Charge transfer with three strictly correlated electrons on 7 sites of a square lattice

A finite lattice model has three electrons, at most one per site. The sites are A (0,0), B (0,1), C (3,0), D (4,0), E (2,1), F (3,1), G (4,1):

  A     C D
  B   E F G

The Coulomb pair energy 60/r is rounded to w = 60, 42, 30, 27, 20, 19, 15, 15 at squared distances r² = 1, 2, 4, 5, 9, 10, 16, 17. For 0 ≤ x ≤ 0.8 the mean occupations are ρ = A x, B x, C 0.8 − x, D 0.3, E 0.9 − x, F 0.8 − x, G 0.2 + x. A plan is a mixture of configurations (lists of occupied sites) with these means, and V(x) is the least mean repulsion of any plan.

The pair energies are
   B  C  D  E  F  G
A 60 20 15 27 19 15
B    19 15 30 20 15
C       60 42 60 42
D          27 42 60
E             60 30
F                60

Lower bounds. For a potential u on the sites, let c be the least of repulsion minus summed u over the 35 configurations. Averaging over a plan gives V(x) ≥ c + Σ u_i ρ_i(x), a line of slope u_A + u_B + u_G − u_C − u_E − u_F. Each u below is optimal at the stated x, and a configuration that attains c is in brackets.
1. At x = 0, u = (0, 0, 96, 63, 63, 96, 48) has c = 99 − 192 = −93 (ACF) and Σuρ = 238.8 − 207x, so V ≥ 145.8 − 207x.
2. At x = 0.8, u = (18, 18, 4, 18, 0, 7, 21) has c = 90 − 57 = 33 (ABG) and Σuρ = 18.4 + 46x, so V ≥ 51.4 + 46x.
3. Lines 1 and 2 cross at x ≈ 0.37, where u = (0, 1, 42, 20, 39, 48, 25) has c = 89 − 81 = 8 (ACE) and Σuρ = 118.1 − 103x, so V ≥ 126.1 − 103x.
4. Lines 1 and 3 cross at x ≈ 0.19, where u = (0, 0, 46, 23, 53, 63, 25) has c = 89 − 99 = −10 (ACE) and Σuρ = 146.8 − 137x, so V ≥ 136.8 − 137x.
5. Lines 2 and 3 cross at x ≈ 0.50, where u = (17, 18, 3, 17, 0, 7, 20) has c = 90 − 55 = 35 (ABG) and Σuρ = 17.1 + 45x, so V ≥ 52.1 + 45x.
6. Lines 1 and 4 cross at x ≈ 0.13, where u = (0, 0, 56, 23, 63, 73, 25) has c = 89 − 119 = −30 (ACE) and Σuρ = 171.8 − 167x, so V ≥ 141.8 − 167x.
7. Lines 3 and 4 cross at x ≈ 0.31, where u = (0, 1, 42, 20, 50, 59, 25) has c = 89 − 92 = −3 (ACE) and Σuρ = 136.8 − 125x, so V ≥ 133.8 − 125x.
8. Lines 4 and 7 cross at x = 0.25, where u = (0, 1, 45, 23, 53, 62, 25) has c = 89 − 98 = −9 (ACE) and Σuρ = 145.2 − 134x, so V ≥ 136.2 − 134x.

Upper bounds. At both ends, and wherever the highest line changes, a plan attains it:
x = 0: 0.5 CEF + 0.2 CEG + 0.2 DEF + 0.1 CDF costs 0.5·162 + 0.2·114 + 0.2·129 + 0.1·162 = 145.8.
Lines 1 and 6, x = 4/40 = 0.1: 0.3 CEG + 0.3 DEF + 0.2 CEF + 0.1 ACF + 0.1 BCF costs 0.3·114 + 0.3·129 + 0.2·162 + 0.1·99 + 0.1·99 = 125.1.
Lines 6 and 4, x = 5/30 = 1/6: 11/30 CEG + 0.3 DEF + 1/6 BCF + 0.1 ACF + 1/15 AEF costs (11/30)·114 + 0.3·129 + (1/6)·99 + 0.1·99 + (1/15)·106 = 3419/30.
Lines 4 and 8, x = 0.6/3 = 0.2: 0.4 CEG + 0.2 BCF + 0.2 DEF + 0.1 ADF + 0.1 AEF costs 0.4·114 + 0.2·99 + 0.2·129 + 0.1·76 + 0.1·106 = 109.4.
Lines 8 and 7, x = 2.4/9 = 4/15: 7/15 CEG + 0.2 BDF + 1/6 AEF + 0.1 ADF + 1/15 BCF costs (7/15)·114 + 0.2·77 + (1/6)·106 + 0.1·76 + (1/15)·99 = 1507/15.
Lines 7 and 3, x = 7.7/22 = 0.35: 0.3 CEG + 0.25 AEG + 0.2 BDF + 0.15 BCF + 0.1 ADF costs 0.3·114 + 0.25·72 + 0.2·77 + 0.15·99 + 0.1·76 = 90.05.
Lines 3 and 5, x = 74/148 = 0.5: 0.4 AEG + 0.3 BCG + 0.2 BDF + 0.1 ADF costs 0.4·72 + 0.3·76 + 0.2·77 + 0.1·76 = 74.6.
Lines 5 and 2, x = 0.7: 0.4 ABG + 0.2 AEG + 0.2 BDG + 0.1 ADF + 0.1 BCG costs 0.4·90 + 0.2·72 + 0.2·90 + 0.1·76 + 0.1·76 = 83.6.
x = 0.8: 0.6 ABG + 0.2 BDG + 0.1 ADG + 0.1 AEG costs 0.6·90 + 0.2·90 + 0.1·90 + 0.1·72 = 88.2.
Mixing neighbouring plans attains it in between, so V is exact throughout. Its greatest sag below its end-to-end chord is 35.2, and relative to that the largest gap was 54% with 2 lines, 12% with 3, 3.2% with 4 or 5, 2.2% with 6 and 0.43% with 7.

At a kink two potentials are optimal, so their difference stops a combination of counts n from fluctuating:
x | slope | in every optimal plan
0.1 | −207 → −167 | 40n(CD) + 23n(FG) = 63
1/6 | −167 → −137 | n(CEF) = 2
0.2 | −137 → −134 | n(B) − n(CF) = −1
4/15 | −134 → −125 | n(ABG) = 1
0.35 | −125 → −103 | n(EF) = 1
0.5 | −103 → 45 | 28n(AB) + 18n(D) + 17n(G) − n(F) = 45, and also n(AB) = 1
0.7 | 45 → 46 | n(BEF) = 1
For any bias b between −103 and 45, V(x) − bx is least at x = 0.5.